Rydberg blockade on a 9×4 array, at detuning Δ = 4

36 atoms sit on a square grid of spacing 1:
  1  2  3  4
  5  6  7  8
  9 10 11 12
 13 14 15 16
 17 18 19 20
 21 22 23 24
 25 26 27 28
 29 30 31 32
 33 34 35 36
A radius of 1.2 blockades 59 pairs. No such pair may be doubly excited. In units of half the Rabi frequency, H = −Σ σˣᵢ − Δk on the allowed configurations, where k counts excited atoms and Δ = 4. Bound the lowest energy E₀.

Bounds, including those on Hψ/ψ, ⟨k⟩ and the cliques' levels, are rounded outwards (lower ones down, upper ones up). Widths come from the printed bounds.

Keeping the blockade only inside the cliques {1,5}, {2,3}, {4,8}, {6,7}, {9,10}, {11,15}, {12,16}, {13,14}, {17,21}, {18,22}, {19,20}, {23,24}, {25,29}, {26,30}, {27,31}, {28,32}, {33,34}, {35,36} enlarges the space, which can only lower the energy. Each clique is then a superatom whose drive grows as √size, with lowest level −(4 + √(16 + 4×2))/2 > −4.45, so E₀ ≥ −18×4.45 = −80.1. Keeping it inside the larger parts {1…18} and {19…36}, with 3023 and 3023 states, certified diagonalization gives E₀ ≥ −38.127 − 38.127 = −76.254.

Off-diagonal elements are ≤ 0, so E₀ ≥ min Hψ/ψ for any ψ > 0 (Barta). The N(k) configurations with k excitations leave at most F(k) atoms free to be excited. Take ψ = 2.2ᵏ. Then Hψ/ψ (last column) is lowest for an excited set that leaves the most free:
k | N | F | −k/2.2 − 4k − 2.2F ≥
0 | 1 | 36 | −79.2
1 | 36 | 33 | −77.06
2 | 571 | 30 | −74.91
3 | 5276 | 28 | −74.97
4 | 31,660 | 26 | −75.02
5 | 130,318 | 24 | −75.08
6 | 379,247 | 22 | −75.13
7 | 793,690 | 20 | −75.19
8 | 1,205,457 | 18 | −75.24
9 | 1,334,414 | 16 | −75.3
10 | 1,078,279 | 14 | −75.35
11 | 636,276 | 12 | −75.4
12 | 274,450 | 10 | −75.46
13 | 86,864 | 8 | −75.51
14 | 20,334 | 6 | −75.57
15 | 3544 | 4 | −75.62
16 | 454 | 3 | −77.88
17 | 40 | 1 | −77.93
18 | 2 | 0 | −80.19
So this ψ gives E₀ ≥ −80.19. From above, ψ = 5.6ᵏ weights the rows by N×31.36ᵏ, mostly k = 15 (3.0%), k = 16 (11.9%), k = 17 (32.9%) and k = 18 (51.6%). The unrounded weights give ⟨k⟩ ≥ 17.317, so E₀ ≤ −(4 + 2/5.6)⟨k⟩ ≤ −75.45.

Now let ψ be any function of k. Barta gives E₀ ≥ −77.53 if every ratio r(k) = ψ(k+1)/ψ(k) has F(k)r(k) ≤ 77.53 − 4k − k/r(k−1). Rounding each down:
  r(0) = 77.53/36 → 2.153
  r(1) = (77.53 − 4 − 1/2.153)/33 → 2.214
  r(2) = (77.53 − 8 − 2/2.214)/30 → 2.287
  r(3) = (77.53 − 12 − 3/2.287)/28 → 2.293
  then 2.299, 2.306, 2.314, 2.325, 2.338, 2.355, 2.377, 2.408, 2.454, 2.529, 2.665, 2.975, 2.717, 3.273
and finally 77.53 − 72 − 18/3.273 ≈ 0.030 ≥ 0. This is a tridiagonal eigenproblem with squared off-diagonals (k+1)F(k) = 36, 66, 90, 112, 130, 144, 154, 160, 162, 160, 154, 144, 130, 112, 90, 64, 51, 18. Rayleigh's upper bound replaces F(k) by its mean (k+1)N(k+1)/N(k), giving 36, 63.4, 83.2, 96.0, 103, 105, 103, 97.2, 89.7, 80.8, 71.4, 62.1, 53.5, 45.9, 39.2, 32.8, 25.5, 16.2.

Barta's and Rayleigh's bounds, each optimized separately, with parameters counted after symmetry and widths relative to the 3.48 that driving provably gains below −72:
  ψ(k), from the two tridiagonal eigenvalues (18 parameters): [−77.53, −75.48], 59%
The larger parts do better from below, and narrow that to [−76.254, −75.48], 22%.

Elsewhere ψ(k) gives [−7.81, −7.42] at Δ = −4, [−24.05, −19.07] at Δ = 0, [−46.65, −41.64] at Δ = 2 and [−360.92, −360.80] at Δ = 20. For large Δ the ends approach −18Δ − 18/Δ and −18Δ − 16.2/Δ.